Relaxation rate of a facilitated spin chain

In equilibrium the sites of an infinite chain independently hold 0 or 1, with probabilities 1/5 and 4/5. Site i is redrawn at rate 1 if at least one of the sets {i − 1} and {i + 3} holds only 1's, and is frozen otherwise. Bound the generator's gap Δ.

All bounds are rounded outwards (lower ones down, upper ones up). The percentage width comes from the printed bounds.

Minus the generator is H = Σhᵢ, where hᵢ = g(1 − average over site i), and the rate g depends on the context, which is written with a dot for that site. A site with 111 on its right is always mobile, so that string can spread to free any site, and only constants are invariant.

On 2 free sites (in parentheses) between fixed ones, the nonzero blocks of H are
0(00,01)001 (and 5 more with this spectrum): [[4,−4], [−1,1]]/5, eigenvalues 0, 1
0(00,01,10,11)010 (and 5 more with this spectrum): [[4,0,−4,0], [0,4,0,−4], [−1,0,5,−4], [0,−1,−1,2]]/5, characteristic polynomial x(x − 1)(5x² − 10x + 4), eigenvalues 0, (5 − √5)/5, 1, (5 + √5)/5
0(00,01,10,11)011 (and 5 more with this spectrum): [[8,−4,−4,0], [−1,5,0,−4], [−1,0,5,−4], [0,−1,−1,2]]/5, eigenvalues 0, 1 (×2), 2

On 3 free sites, the slowest blocks of H are
0(000,001,010,011)010 (and 2 more with this spectrum): [[4,0,−4,0], [0,4,0,−4], [−1,0,5,−4], [0,−1,−1,2]]/5, characteristic polynomial x(x − 1)(5x² − 10x + 4), eigenvalues 0, (5 − √5)/5, 1, (5 + √5)/5
0(000,001,010,011,100,101,110,111)100 (and 2 more with this spectrum): [[4,0,0,0,−4,0,0,0], [0,4,0,0,0,−4,0,0], [0,0,8,−4,0,0,−4,0], [0,0,−1,5,0,0,0,−4], [−1,0,0,0,5,0,−4,0], [0,−1,0,0,0,5,0,−4], [0,0,−1,0,−1,0,6,−4], [0,0,0,−1,0,−1,−1,3]]/5, characteristic polynomial x(x − 1)²(5x² − 10x + 4)(25x³ − 100x² + 115x − 32), eigenvalues 0, 0.409, (5 − √5)/5, 1 (×2), (5 + √5)/5, …

A short certificate, checked exactly, is M = 0.16{h₁,h₂} + 0.19{h₂,h₃} + 0.65{h₃,h₄} + {h₂,h₄} + {h₁,h₄} + ΣᵢΣ_P aᵢ(P) Pᵢ ≥ 0, where h = ΣP, with one projector P for each context:
context | a₁, a₂, a₃, a₄ | 1 − Σa
0·001 | 0.45, 0.02, 0.07, 0.4 | 0.06
0·011 | 0.95, −0.05, 0.01, 0.03 | 0.06
0·101 | 0.75, −0.25, 0.7, −0.26 | 0.06
0·111 | 1.2, −0.05, −0.06, −0.15 | 0.06
1·000 | 0.06, 0.15, 0.3, 0.43 | 0.06
1·001 | 0.05, 0.05, 0.2, 0.64 | 0.06
1·010 | −0.9, 0.2, 0.4, 1.24 | 0.06
1·011 | 0.5, 0.05, 0.11, 0.28 | 0.06
1·100 | 0.1, −0.5, 0.4, 0.94 | 0.06
1·101 | 0, 0.3, 0.05, 0.59 | 0.06
1·110 | −0.9, 0.5, 0.3, 1.04 | 0.06
1·111 | 0.43, 0.04, 0.12, 0.35 | 0.06
The anticommutators have total weight 1 at each distance up to 3, as in H², and farther terms commute and have products ≥ 0. So the translates of M add up to at most H² − 0.06H, and Δ ≥ 0.06.

Upper bounds. A test function Σₓe^(ikx)uₓ gives Δ ≤ f/S, its Dirichlet form over its variance, per site. Below, [w] is 1 where the string w occurs and 0 elsewhere. For u = [0] at k = 0, f sums probability × rate × |change|² over one direction of each move that contributes: 0(1→0)001 16/3125 × 1/5 × 1; 0(1→0)011 64/3125 × 1/5 × 1; 0(1→0)101 64/3125 × 1/5 × 1; 0(1→0)111 256/3125 × 1/5 × 1; 1(1→0) 16/25 × 1/5 × 1. S is the Fourier sum of the covariances at all distances, and both come from unrounded values. The best few distinct bounds from each length of string, with k the best multiple of π/2 or π/3 for each u:
u | mean | covariance at distance 0, 1, … | k | S | f | Δ ≤
[0] | 1/5 | 4/25 | 0 | 4/25 | 96/625 | 24/25
[01] | 4/25 | 84/625, −16/625 | π | 116/625 | 592/3125 | 148/145
[11] | 16/25 | 144/625, 64/625 | 0 | 272/625 | 1424/3125 | 89/85
[101] | 16/125 | 0.112, −256/15625, 64/15625 | π | 2384/15625 | 12032/78125 | 752/745
[111] | 64/125 | 0.250, 0.147, 0.0655 | 0 | 2112/3125 | 11904/15625 | 62/55
[1111] | 256/625 | 0.242, 0.160, 0.0944, 0.0419 | 0 | 0.834 | 1.01 | 1.22
[11111] | 1024/3125 | 0.220, 0.155, 0.102, 0.0604, … | 0 | 0.909 | 1.19 | 1.31
[111111] | 0.262 | 0.193, 0.141, 0.0991, 0.0655, … | 0 | 223678464/244140625 | 313417728/244140625 | 234/167
Optimizing u on 2, 3, 7, 9 sites (2, 4, 64, 256 parameters, 0.3 s) gives Δ ≤ 0.953, 0.953, 0.891, 0.889 at k = 0.

Lower bounds. Let εₘ be the least nonzero level of m consecutive terms with the worst fixed boundary. Terms more than 3 apart commute, so their products are ≥ 0, and ‖h‖ ≤ 1. Squaring the block and adding its translates, as Knabe did, then gives Δ ≥ (mεₘ − 3²)/(m − 3), which no length below makes positive. More flexibly, a semidefinite program makes Σᵢⱼhᵢhⱼ/(m − |i − j|) − γΣhᵢ/m + Y⊗1 − 1⊗Y ≥ 0 on the block, where Y acts on the excited states of m − 1 terms, within each class of strings that they connect. Over all translates Y cancels and only distant products are missing, so H² ≥ γH and Δ ≥ γ.
m | largest matrix | εₘ ≥ | that boundary | unknowns in Y | γ | seconds
4 | 16 | 0.3472 | 0…001 | 375 | 0.0977 | 0.1
5 | 32 | 0.3176 | 0…001 | 1905 | 0.236 | 2
6 | 64 | 0.2976 | 1…000 | 7905 | 0.236 | 52
7 | 128 | 0.2841 | 1…000 | – | not run | 0.1
8 | 256 | 0.2746 | 1…000 | – | not run | 0.5

What mattered at m = 5. Each version of that inequality is limited by a worst block state (uncertified), whose products at distance 0, 1, … add up to about the best γ, in units of its energy. With Y = 0 it has 17, 25, 15, 26, 17% of its energy on successive terms, whereas Y forces equal shares.
version | % of its energy in the leading contexts | products by distance | γ
Y = 0 | 0·001: 42, 1·100: 21, 1·010: 13, 0·111: 13, the rest: 11 | 1.000, −0.374, 0.031, −0.897, 0.0002 | none
no products beyond distance 3 | 1·000: 97, 1·100: 2, the rest: 1 | 1.000, −0.790, 0.024, 0.001 | 0.235
full | 1·000: 98, 1·100: 2, the rest: <1 | 1.000, −0.789, 0.024, 0.002, 0.001 | 0.236

So 0.236 ≤ Δ ≤ 0.889, a width of 73% of the upper bound.